Ground-state bootstrap of coupled anharmonic modes

On the whole of ℝ³, with ħ = 1, H = ½(p_x² + p_y² + p_z²) + V and
  V = −x² + 0.5x⁴ − 2y² + y⁴ + z² + 0.25z⁴ − 0.5x²yz + 0.1x³y.
Bound the ground energy E₀ on both sides.

Bounds, including derived ones, are rounded outwards (lower ones down, upper ones up). Widths and growth factors come from the printed numbers, and keep two significant digits.

The ground state is invariant under (x, y, z) → (−x, −y, −z). The partial derivatives of V are
  V_x = 2x³ + 0.3x²y − xyz − 2x
  V_y = 0.1x³ − 0.5x²z + 4y³ − 4y
  V_z = −0.5x²y + z³ + 2z
Stationarity, ⟨[H, O]⟩ = 0, gives
  O = xp_x: ⟨p_x²⟩ = 2⟨x⁴⟩ + 0.3⟨x³y⟩ − ⟨x²yz⟩ − 2⟨x²⟩
  O = yp_y: ⟨p_y²⟩ = 0.1⟨x³y⟩ − 0.5⟨x²yz⟩ + 4⟨y⁴⟩ − 4⟨y²⟩
  O = zp_z: ⟨p_z²⟩ = −0.5⟨x²yz⟩ + ⟨z⁴⟩ + 2⟨z²⟩
  O = xp_y − yp_x: 0.1⟨x⁴⟩ − 2⟨x³y⟩ − 0.5⟨x³z⟩ − 0.3⟨x²y²⟩ + 4⟨xy³⟩ + ⟨xy²z⟩ − 2⟨xy⟩ = 0
  O = xp_z − zp_x: −0.5⟨x³y⟩ − 2⟨x³z⟩ − 0.3⟨x²yz⟩ + ⟨xyz²⟩ + ⟨xz³⟩ + 4⟨xz⟩ = 0
So E₀ = ⟨ε⟩, with ε = 1.5x⁴ + 0.3x³y − 1.5x²yz + 3y⁴ + 0.75z⁴ − 2x² − 4y² + 2z².

Every state has ⟨O†O⟩ ≥ 0, and the ground state also has ⟨O†[H, O]⟩ ≥ 0, as O cannot lower its energy. For O = ∂_x + W, with a polynomial W, these are ⟨P⟩ ≥ 0 and ⟨N⟩ ≥ 0, where
  P = xV_x + W² − W_x, N = ½V_xx − 2WV_x + 0.5|∇W|², and likewise in the other variables.

From below:
  O = ∂_x + 0.4x + 0.1y: P₁ = 2x⁴ + 0.3x³y − x²yz − 1.84x² + 0.08xy + 0.01y² − 0.4
  O = ∂_y + 0.1x + 0.5y − 0.3z: P₂ = 0.1x³y − 0.5x²yz + 4y⁴ + 0.01x² + 0.1xy − 0.06xz − 3.75y² − 0.3yz + 0.09z² − 0.5
  O = ∂_z − 0.3y + 1.4z: P₃ = −0.5x²yz + z⁴ + 0.09y² − 0.84yz + 3.96z² − 1.4
  ε − 0.5P₁ − 0.5P₂ − 0.5P₃ = 0.5x⁴ + 0.1x³y − 0.5x²yz + y⁴ + 0.25z⁴ − 1.085x² − 0.09xy + 0.03xz − 2.175y² + 0.57yz − 0.025z² + 1.15
This equals −0.8 + vᵀGv, where the positive pivots of G's Gaussian elimination show that it is a sum of squares:
  v = (z², yz, y², xz, xy, x², 1), G = [0.25, 0, −0.08, 0, −0.01, −0.02, −0.0125; 0, 0.16, 0, 0.01, −0.005, −0.25, 0.285; −0.08, 0, 1, 0.005, 0, −0.01, −1.0875; 0, 0.01, 0.005, 0.04, 0, 0, 0.015; −0.01, −0.005, 0, 0, 0.02, 0.05, −0.045; −0.02, −0.25, −0.01, 0, 0.05, 0.5, −0.5425; −0.0125, 0.285, −1.0875, 0.015, −0.045, −0.5425, 1.95], pivots ≈ 0.25, 0.16, 0.97, 0.039, 0.019, 0.014, 0.060
Hence E₀ ≥ −0.8.

From above:
  O = ∂_x + 2.3x − 0.023y + 0.051z: N₄ = −9.2x⁴ − 1.288x³y − 0.204x³z + 0.0138x²y² + 4.5694x²yz − 0.046xy²z + 0.102xyz² + 12.2x² + 0.208xy + 0.204xz − 0.5yz + 1.646565
  O = ∂_y − 0.023x + 2.45y + 0.039z: N₅ = 0.0046x⁴ − 0.49x³y − 0.0308x³z + 2.45x²yz + 0.039x²z² + 0.184xy³ − 19.6y⁴ − 0.312y³z − 0.184xy + 25.6y² + 0.312yz + 1.002275
  O = ∂_z + 0.051x + 0.039y + 1.89z: N₆ = 0.051x³y + 0.039x²y² + 1.89x²yz − 0.102xz³ − 0.078yz³ − 3.78z⁴ − 0.204xz − 0.156yz − 6.06z² + 2.788111
  −ε − 0.172N₄ − 0.155N₅ − 0.296N₆ = 0.081687x⁴ − 0.01761x³y + 0.039862x³z − 0.0139176x²y² − 0.2251268x²yz − 0.006045x²z² − 0.02852xy³ + 0.007912xy²z − 0.017544xyz² + 0.030192xz³ + 0.038y⁴ + 0.04836y³z + 0.023088yz³ + 0.36888z⁴ − 0.0984x² − 0.007256xy + 0.025296xz + 0.032y² + 0.083816yz − 0.20624z² − 1.263842661
This equals −1.4 + vᵀGv:
  v = (z², yz, y², xz, xy, x², 1), G = [0.36888, 0.011544, −0.05, 0.015096, 0.02, −0.04, −0.10312; 0.011544, 0.1, 0.02418, −0.028772, 0.01, −0.08, 0.041908; −0.05, 0.02418, 0.038, −0.006044, −0.01426, −0.02, 0.016; 0.015096, −0.028772, −0.006044, 0.073955, −0.0325634, 0.019931, 0.012648; 0.02, 0.01, −0.01426, −0.0325634, 0.0260824, −0.008805, −0.003628; −0.04, −0.08, −0.02, 0.019931, −0.008805, 0.081687, −0.0492; −0.10312, 0.041908, 0.016, 0.012648, −0.003628, −0.0492, 0.136157339], pivots ≈ 0.37, 0.10, 0.025, 0.064, 0.0034, 0.012, 0.018
Hence E₀ ≤ 1.4.

Give weight 1 to x, y and z and weight 2 to each momentum. Both conditions, for all O up to a total weight, and stationarity, for products of two such O, form a semidefinite program in the moments. Its least and greatest ⟨H⟩ bound E₀, and its duals are checked exactly. The width between the bounds is relative to the zero-point energy, E₀ − min V ≈ 2.42.

constraints | free moments | lower | upper | width | seconds
⟨V⟩ with position moments only | 21 | −1.7152 | none | — | 0.03
weight 2, without ⟨O†[H, O]⟩ ≥ 0 | 18 | −0.66 | none | — | 0.04
weight 2 (13 operators) | 18 | −0.66 | 1.31 | 0.81 | 0.05
weight 3 (32 operators) | 52 | 0.649 | 1.08 | 0.18 | 0.3
weight 4 (71 operators) | 109 | 0.70399 | 0.805 | 0.042 | 3
weight 5 (140 operators) | 225 | 0.704738 | 0.70567 | 3.9×10⁻⁴ | 45

Trial states give E₀ ≤ 0.722 (Hartree product) and E₀ ≤ 0.704756 (24 oscillator states a variable). The bootstrap's upper bound passes the first at weight 5.

With constraints left out at weight 4, each bound's distance from the opposite end of the best interval, [0.704738, 0.704756], grows by the factor in brackets:

restriction | lower | upper
momenta appear in no product | 0.636 (×90) | 1.24 (×5.3)
no product of two momenta | 0.6983 (×8.4) | 0.85 (×1.4)
⟨O†O⟩ only without momenta | −0.18 (×1200) | 1.04 (×3.3)
⟨O†[H, O]⟩ ≥ 0 only to weight 3, stationarity kept | 0.649 (×73) | 1.08 (×3.7)
⟨O†O⟩ only to weight 3 | 0.653 (×68) | 0.97 (×2.6)

The same constraints bound other means. The further columns are uncertified.

mean of | certified at weight 4 | a loose optimum at weight 2, without ⟨O†[H, O]⟩ ≥ 0 | Hartree product state
x² | [0.603, 0.652] | 1.265 | 0.60
y² | [0.554, 0.637] | 1.13 | 0.58
z² | [0.3016, 0.3046] | 0.40 | 0.30
xy | [−0.14, −0.03] | −0.36 | 0 within 10⁻⁴
yz | [0.040, 0.057] | 0.24 | 0 within 10⁻⁴
xz | [−0.027, −0.009] | −0.12 | 0 within 10⁻⁴
x⁴ | [0.881, 0.975] | 1.719 | 0.85
p_x² | [0.483, 0.532] | 0.22 | 0.49

The loose optimum has ⟨x⁴⟩/⟨x²⟩² = 1.07, while the true ratio is in [2.07, 2.69]. O = x − 0.55y − 0.09z − 0.09x³ has zero mean, ⟨O[H, O]⟩ ≤ 0.5245 and ⟨O²⟩ ≥ 0.6782, so E₁ − E₀ ≤ 0.774 (diagonalization gives 0.683). The harmonic approximation min V + ½Σω, with min V ≈ −1.715 and ω ≈ 1.33, 2.34, 3.05, gives 1.645, which is provably too high.